Sharing the kinetic energy among the terms of the potential 0.5 ln r + r³ in four dimensions

In the continuum in four dimensions, H = −∇² + V(r) (ħ = 1, mass ½), with V(r) = 0.5 ln r + r³. Bound the lowest level E for ℓ = 0, ℓ = 2 and ℓ = 4 by splitting H into two one-term problems. Errors, in brackets, are relative to the kinetic energy.

Bounds are rounded outwards (lower ones down, upper ones up), and the scaled levels ε are rounded down. Errors come from the printed numbers.

Give each term a share x of T = −∇². The lowest level of a sum is at least the sum of the lowest levels, which by scaling are 0.5[ε − ½ ln(0.5/x)] for 0.5 ln r and x^(3/5) ε for r³. Each ε is the level for coefficients of unit size. It depends on λ, where the centrifugal term is (λ² − ¼)/r². Validated node counts bound ε from below. The best shares make ⟨T⟩ equal in the pieces' own ground states. Next, λ²/r² can have its own shares y, so that a piece's kinetic part is proportional to x(−d²/dr² − 1/(4r²)) + yλ²/r², and its own λ is λ√(y/x). The best y make the pieces agree on ⟨1/r²⟩ too. Moments are uncertified, as is a piece's slack, which is its energy in the true state minus its lowest level. Errors are measured from the middle of the true level's interval.

For ℓ = 0, λ = 1, and the true level has 4.80551 < E < 4.80552, ⟨T⟩ ≈ 2.98 and ⟨1/r²⟩ ≈ 1.44. With ε = 1.38618 and 4.78991, equal shares give 0.693 + 3.160, or E ≥ 3.85 (32%), and ⟨T⟩ ≈ 0.500 and 3.79. Shares 0.084 and 0.916 give 0.2471 + 4.5443, or E ≥ 4.791 (0.49%), with ⟨T⟩ ≈ 2.98 and 2.98, and ⟨1/r²⟩ ≈ 1.73 and 1.42. With both kinds of share:
term | x | y | own λ | ε | level | ⟨1/r²⟩ | share of slack
0.5 ln r | 0.054 | 0.116 | 1.4657 | 1.62555 | 0.25637 | 1.45 | 94%
r³ | 0.946 | 0.884 | 0.96668 | 4.69858 | 4.54466 | 1.45 | 6%
This sums to E ≥ 4.8010 (0.15%), so y removes 69% of the error. The radial function exp(−½(r/b)²) has ⟨H⟩ ≈ 2/b² + 0.105696 + 0.5 ln b + 3.32335b³. At b = 0.819 that is 2.98169 + 0.00586 + 1.82569, so E ≤ 4.8133 (0.26%). The radial function exp(−½(r/b)^2.2) has ⟨H⟩ ≈ 2.3805/b² + 0.0677966 + 0.5 ln b + 2.54234b³. At b = 0.894 that is 2.97847 + 0.01177 + 1.81655, so E ≤ 4.8068 (0.043%).

For ℓ = 2, λ = 3, and the true level has 10.889631 < E < 10.889632, ⟨T⟩ ≈ 6.52 and ⟨1/r²⟩ ≈ 0.531. With ε = 2.15784 and 10.6924, equal shares give 1.079 + 7.054, or E ≥ 8.13 (42%), and ⟨T⟩ ≈ 0.500 and 8.47. Shares 0.0384 and 0.9616 give 0.43728 + 10.44412, or E ≥ 10.8814 (0.13%), with ⟨T⟩ ≈ 6.51 and 6.52, and ⟨1/r²⟩ ≈ 0.584 and 0.529. With both kinds of share:
term | x | y | own λ | ε | level | ⟨1/r²⟩
0.5 ln r | 0.019 | 0.0453 | 4.6323 | 2.52217 | 0.44354 | 0.531
r³ | 0.981 | 0.9547 | 2.9595 | 10.566 | 10.44509 | 0.531
This sums to E ≥ 10.8886 (0.016%), so y removes 87% of the error. The radial function r² exp(−½(r/b)^2.2) has ⟨H⟩ ≈ 5.012251/b² + 0.260734 + 0.5 ln b + 6.19426b³. At b = 0.877 that is 6.516788 + 0.195110 + 4.178190, so E ≤ 10.89009 (0.0070%).

For ℓ = 4, λ = 5, and the true level has 17.504142 < E < 17.504143, ⟨T⟩ ≈ 10.4 and ⟨1/r²⟩ ≈ 0.342. With ε = 2.58871 and 17.2122, equal shares give 1.29 + 11.36, or E ≥ 12.6 (47%), and ⟨T⟩ ≈ 0.500 and 13.6. Shares 0.024 and 0.976 give 0.53522 + 16.96314, or E ≥ 17.4983 (0.056%), with ⟨T⟩ ≈ 10.4 and 10.4, and ⟨1/r²⟩ ≈ 0.365 and 0.341. With both kinds of share:
term | x | y | own λ | ε | level | ⟨1/r²⟩
0.5 ln r | 0.011 | 0.0268 | 7.8044 | 2.98818 | 0.539912 | 0.342
r³ | 0.989 | 0.9732 | 4.9599 | 17.0767 | 16.963745 | 0.342
This sums to E ≥ 17.50365 (0.0047%), so y removes 92% of the error. The radial function r⁴ exp(−½(r/b)^2.2) has ⟨H⟩ ≈ 7.768373/b² + 0.364089 + 0.5 ln b + 10.554136b³. At b = 0.863 that is 10.430580 + 0.290419 + 6.783519, so E ≤ 17.50452 (0.0036%).